Effective mass along ∇x from the ground state's density, in a base-centred monoclinic lattice with space group C2/m

In the infinite continuum, H = −∇² + (∇²√ρ)/√ρ has ground state √ρ, where

ρ = 1 + 0.4 C₁ + 0.3 C₂
C₁ = cos x cos y
C₂ = cos(x − z) cos y

The coordinates are the phases of the reciprocal basis vectors, in which ∇² = ∂x² + 0.5∂x∂z + 1.25∂y² + 1.5∂z². For small k along ∇x the lowest band is φ|k|². Bound φ = m/m*, which is also a mean-field condensate's superfluid fraction at this density.

Bounds are rounded outwards (lower ones down, upper ones up). Percentages come from the printed numbers.

For periodic u, the state √ρ exp(iκ(x + u)) has energy κ²J, where J = ⟨ρ|∇(x + u)|²⟩ is a mean over the cell. The best u is exact to order κ², so φ = min J. Term by term, 0.3 ≤ ρ ≤ 1.7, so φ ≥ 0.3. By Cauchy–Schwarz, any conserved current also gives a lower bound. A uniform one gives φ ≥ 1/⟨1/ρ⟩ ≥ 0.92. At fixed x, ρ averages to 1, so no u(x) improves on φ ≤ 1.

Any u has a residual r = ∇·ρ∇(x + u), and correcting it would lower J by exactly ⟨r (−∇·ρ∇)⁻¹ r⟩. Replacing ρ there by its extremes puts the minimum between J − R/0.3 and J − R/1.7, where R = ⟨r (−∇²)⁻¹ r⟩. These ten waves are needed, with −∇²f = tf:

wave | t | mean square
f₁ = sin x cos y | 2.25 | 1/4
f₂ = sin(x − z) cos y | 3.25 | 1/4
f₃ = sin z | 1.5 | 1/2
f₄ = sin 2x | 4 | 1/2
f₅ = sin(2x − z) | 4.5 | 1/2
f₆ = cos 2y sin z | 6.5 | 1/4
f₇ = sin(2x − 2z) | 8 | 1/2
f₈ = sin 2x cos 2y | 9 | 1/4
f₉ = sin(2x − z) cos 2y | 9.5 | 1/4
f₁₀ = sin(2x − 2z) cos 2y | 13 | 1/4

∇x·∇C₁ = −f₁ and ∇x·∇C₂ = −0.75 f₂. So u = 0 has r = −0.4 f₁ − 0.225 f₂ and R = 0.4²×(1/4)/2.25 + 0.225²×(1/4)/3.25 ≈ 0.02167, giving 0.927 ≤ φ ≤ 0.988. Next vary u in f₁ and f₂.

−∇·(C₁∇f₁) = (1/2) f₄ + (9/8) f₈
−∇·(C₂∇f₁) = (1/16) f₃ + (7/16) f₅ + (11/16) f₆ + (17/16) f₉
−∇·(C₁∇f₂) = −(5/16) f₃ + (11/16) f₅ − (15/16) f₆ + (21/16) f₉
−∇·(C₂∇f₂) = f₇ + (13/8) f₁₀

With coefficients c₁ and c₂, J = 1 + 0.2 c₁ + 0.1125 c₂ + 0.5625 c₁² + 0.8125 c₂². Near its minimum, u = −0.18 f₁ − 0.07 f₂ has J ≈ 0.97833 and
r = 0.005 f₁ + 0.0025 f₂ − 0.005375 f₃ + 0.036 f₄ + 0.042875 f₅ + 0.010875 f₆ + 0.021 f₇ + 0.081 f₈ + 0.094125 f₉ + 0.034125 f₁₀.
Then R ≈ 0.000849 (its largest parts being 27% from f₉, 24% from f₅ and 21% from f₈), so 0.9755 ≤ φ ≤ 0.9779. The best u has the symmetry of ∇x·∇ρ, and all such waves up to a cutoff give:

symmetrized waves in u | J ≤ | φ ≥ | φ ≤ | width/(1 − φ) | time
3 with t ≤ 3.25 | 0.9784 | 0.9755 | 0.9779 | 11% | 5 ms
7 with t ≤ 6 | 0.9780 | 0.9763 | 0.9777 | 6.2% | 1 ms
16 with t ≤ 10.25 | 0.97745 | 0.97725 | 0.97742 | 0.75% | 1 ms
38 with t ≤ 19.25 | 0.977393 | 0.977339 | 0.977384 | 0.20% | 6 ms
85 with t ≤ 34.25 | 0.9773723 | 0.9773695 | 0.9773718 | 0.010% | 2 ms
191 with t ≤ 58.25 | 0.97737113 | 0.97737102 | 0.97737111 | 0.00040% | 8 ms

So 1.02315281 ≤ m*/m ≤ 1.02315291. Second order in ρ − 1 gives 1 − 0.02167, which is provably too high, by about 4.2% of 1 − φ. Along ∇y, φ lies in [0.9675, 0.9676], so that direction is heavier. Along ∇z, φ lies in [0.9916, 0.9917], so that direction is lighter.

Changing the modulation gives:

ρ | second order | certified φ
1 + 0.2 C₁ + 0.15 C₂ | 0.9946 | [0.9945, 0.9946]
1 + 0.3 C₂ | 0.9961 | [0.9960, 0.9961]
1 + 0.4 C₁ | 0.9822 | [0.9818, 0.9819]